Finite-size gap criteria for a 5-state chain with a matrix-product ground state

On an infinite chain with the states |0⟩, |1⟩, |2⟩, |3⟩, |4⟩, Ω has amplitudes ⋯A(s₁)A(s₂)⋯, where
A(0) = [[0,1,0], [0,0,1], [−1,0,0]]
A(1) = [[1,0,0], [0,2,0], [0,0,2]]
A(2) = [[0,0,2], [−1,0,0], [0,1,0]]
A(3) = [[2,0,0], [0,−1,0], [0,0,−1]]
A(4) = [[0,1,0], [0,0,−2], [−2,0,0]]
In H = Σhᵢ, each h projects 2 adjacent sites on the kernel of their density matrix in Ω. Bound the bulk gap Δ.

All bounds are rounded outwards (lower ones down, upper ones up). The percentage width comes from the printed bounds, as does the percentage after “at least”, which is rounded down.

The entries of A(s₁)A(s₂) give the 2-site states that occur in Ω:
(1,1): −|02⟩ + |11⟩ + 2|13⟩ − 2|20⟩ − 4|24⟩ + 2|31⟩ + 4|33⟩ − |42⟩
(1,2): 2|01⟩ − |03⟩ + |10⟩ + |14⟩ + 2|22⟩ + 2|30⟩ + 2|34⟩ + 2|41⟩ − |43⟩
(1,3): |00⟩ − 2|04⟩ + 2|12⟩ + 4|21⟩ − 2|23⟩ + 4|32⟩ + |40⟩ − 2|44⟩
(2,1): −|00⟩ − 2|04⟩ − 2|12⟩ − |21⟩ − 2|23⟩ + |32⟩ + 2|40⟩ + 4|44⟩
(2,2): |02⟩ + 4|11⟩ − 2|13⟩ − |20⟩ − |24⟩ − 2|31⟩ + |33⟩ − 2|42⟩
(2,3): 2|01⟩ − |03⟩ + 2|10⟩ − 4|14⟩ − 2|22⟩ − |30⟩ + 2|34⟩ − 4|41⟩ + 2|43⟩
(3,1): −|01⟩ − 2|03⟩ − 2|10⟩ − 4|14⟩ − |22⟩ + |30⟩ + 2|34⟩ − 2|41⟩ − 4|43⟩
(3,2): −|00⟩ − |04⟩ + 2|12⟩ + 2|21⟩ − |23⟩ − |32⟩ − 2|40⟩ − 2|44⟩
(3,3): −2|02⟩ + 4|11⟩ − 2|13⟩ + |20⟩ − 2|24⟩ − 2|31⟩ + |33⟩ − 4|42⟩
They span 9 of 25 dimensions. Products of length 2 span all 3×3 matrices and 3 sites have exactly 9 zero-energy states. So on any longer stretch those differ only by their end indices, and Ω is the infinite chain's only one. The range of h is the orthogonal complement, spanned by these vectors:
|04⟩ − |23⟩; |00⟩ + 2|12⟩ − |32⟩ + |40⟩ + |44⟩; |12⟩ − |21⟩ − |23⟩ − |32⟩ + 2|40⟩ − |44⟩; 3|00⟩ − |04⟩ − |12⟩ − |23⟩ − |32⟩ − |40⟩; |00⟩ − |12⟩ + 3|21⟩ + |23⟩ − 2|32⟩ + |40⟩ + |44⟩
|01⟩ + |03⟩ − |30⟩ − |43⟩; |03⟩ − |10⟩ − |14⟩ + |22⟩ + |30⟩ + |43⟩; |03⟩ + |10⟩ + |14⟩ − |22⟩ + |30⟩ − |41⟩ − |43⟩; |03⟩ − |14⟩ − |22⟩ − |30⟩ + |34⟩ + 2|41⟩; |01⟩ + |03⟩ + |10⟩ − |14⟩ + |30⟩ − 2|34⟩ − |43⟩; |01⟩ − 2|03⟩ − 2|10⟩ + |14⟩ − |22⟩ + |43⟩
|13⟩ − |31⟩; |02⟩ + |13⟩ + |20⟩ + |24⟩ + |33⟩ − |42⟩; 2|02⟩ − |11⟩ + |20⟩ − 2|24⟩ − |33⟩ − |42⟩; 2|11⟩ + |13⟩ + 2|31⟩ − 2|33⟩; |02⟩ + |11⟩ + 3|20⟩ − |24⟩ + |33⟩ + 2|42⟩

H² is H plus anticommutators, and only those of overlapping terms can be negative. Projectors obey {h₁,h₂} ≥ −c(h₁ + h₂), where c² is the largest eigenvalue x < 1 of h₁h₂. Its distinct blocks with such an x above 0:
On the 41 states connected to |000⟩ h₁ and h₂ have ranks 26 and 26; x = 0.831
On the 42 states connected to |001⟩ h₁ and h₂ have ranks 27 and 27; x = 0.702
On the 42 states connected to |002⟩ h₁ and h₂ have ranks 27 and 27; x = 0.739
So c ≤ 0.912: H² ≥ (1 − 2c)H has coefficient −0.824 and fails.

Finite-size criteria. Let εₘ be the least nonzero level of m consecutive terms. Here ε₃ ≥ 0.1116, so for weights wⱼ the translates of (Σwⱼhⱼ)² sum to at least ε₃(Σwⱼ)²H/3, by Cauchy–Schwarz. That sum counts the products of terms n apart with weight qₙ = Σwⱼwⱼ₊ₙ. Compared with q₁H², it lacks only products of commuting terms, which are ≥ 0, and h² = h bounds its excess.
Knabe's flat weights: w = (1, 1, 1), q = (3, 2, 1), so 2H² + H ≥ (3²/3)·0.1116H, which is empty unless ε₃ > 1/3.
Gosset and Mozgunov's j(m + 1 − j): w = (3, 4, 3), q = (34, 24, 9), so 24H² + 10H ≥ (10²/3)·0.1116H, which is empty unless ε₃ > 3/10.

The transfer map E(X) = ΣA(s)XA(s)ᵀ is [[5,2,4], [1,5,5], [5,1,5]] on X₁₁,X₂₂,X₃₃ and [[0,−1,−2], [−1,5,3], [−3,2,0]] on X₁₂,X₂₃,X₃₁ (likewise transposed). From (x − 1)²(x − 2)²(x − 11)(x² − 4x − 17)² = 0 its top eigenvalue is λ = 11, with left eigenvector L = diag(31, 16, 34) and right R = diag(1, 1, 1). The next in modulus is 6.58, so the correlation length is 1.95.

One site has density matrix [[81,0,0,0,67], [0,231,0,−38,0], [0,0,174,0,0], [0,−38,0,174,0], [67,0,0,0,231]]/891. A single mode Σₓe^(ikx)(Oₓ − ⟨O⟩)Ω is orthogonal to Ω, so Δ is at most its energy f/S, where f and S are the Fourier sums over all x of ⟨O₀†HOₓ⟩ and of the connected Cₓ = ⟨O₀†Oₓ⟩. Cₓ and S come from unrounded values. The 9 best distinct bounds from the |s⟩⟨t|, with k the best multiple of π/2 or π/3 for each O:
O | ⟨O⟩ | C₀, C₁, C₂ | f | k | S | Δ ≤
|0⟩⟨2| | 0 | 58/297, −2/891, 0.00499 | 0.2427 − 0.03770 cos k | 0 | 0.2064 | 0.994
|1⟩⟨1| | 7/27 | 140/729, 0.0176, 0.00204 | 0.2730 − 0.04253 cos k | 0 | 0.2316 | 0.996
|1⟩⟨2| | 0 | 58/297, 416/9801, 0.0215 | 0.229 + 0.0284 cos k | 0 | 0.389 | 0.662
|1⟩⟨4| | 0 | 7/27, 590/9801, 0.0366 | 0.3089 + 0.03166 cos k | 0 | 0.5575 | 0.611
|2⟩⟨1| | 0 | 7/27, 416/9801, 0.0215 | 0.3251 + 0.03327 cos k | 0 | 0.4530 | 0.792
|2⟩⟨4| | 0 | 7/27, 428/9801, 0.0170 | 0.3466 + 0.02851 cos k | 0 | 0.4351 | 0.863
|4⟩⟨1| | 0 | 7/27, 590/9801, 0.0366 | 0.2686 − 0.003888 cos k | 0 | 0.5575 | 0.475
|4⟩⟨2| | 0 | 58/297, 428/9801, 0.0170 | 0.2218 + 0.01276 cos k | 0 | 0.3712 | 0.632
|4⟩⟨3| | 0 | 58/297, −10/363, 0.00757 | 0.2325 − 0.02933 cos k | π | 0.2697 | 0.971
Optimizing a plane wave of one tensor B that replaces the A's on 1, 2, 3 sites (36, 180, 900 parameters, 8 s) gives Δ ≤ 0.0836, 0.0743, 0.0727 at k = 0.

The lower bounds from each length follow, but no length makes a finite-size criterion positive. A semidefinite program also finds a γ for which H² − γH splits into positive m-term pieces and positive distant products, so Δ ≥ γ.
m | largest matrix | εₘ ≥ | unknowns in the program | γ | seconds
2 | 42 | 0.0884 | 51 | fails (≈ −0.41) | 0.04
3 | 209 | 0.1116 | 2301 | 0.0242 | 5

So 0.0242 ≤ Δ ≤ 0.0727, a width of 67% of the upper bound. The level ε₃ exceeds Δ by at least 53%.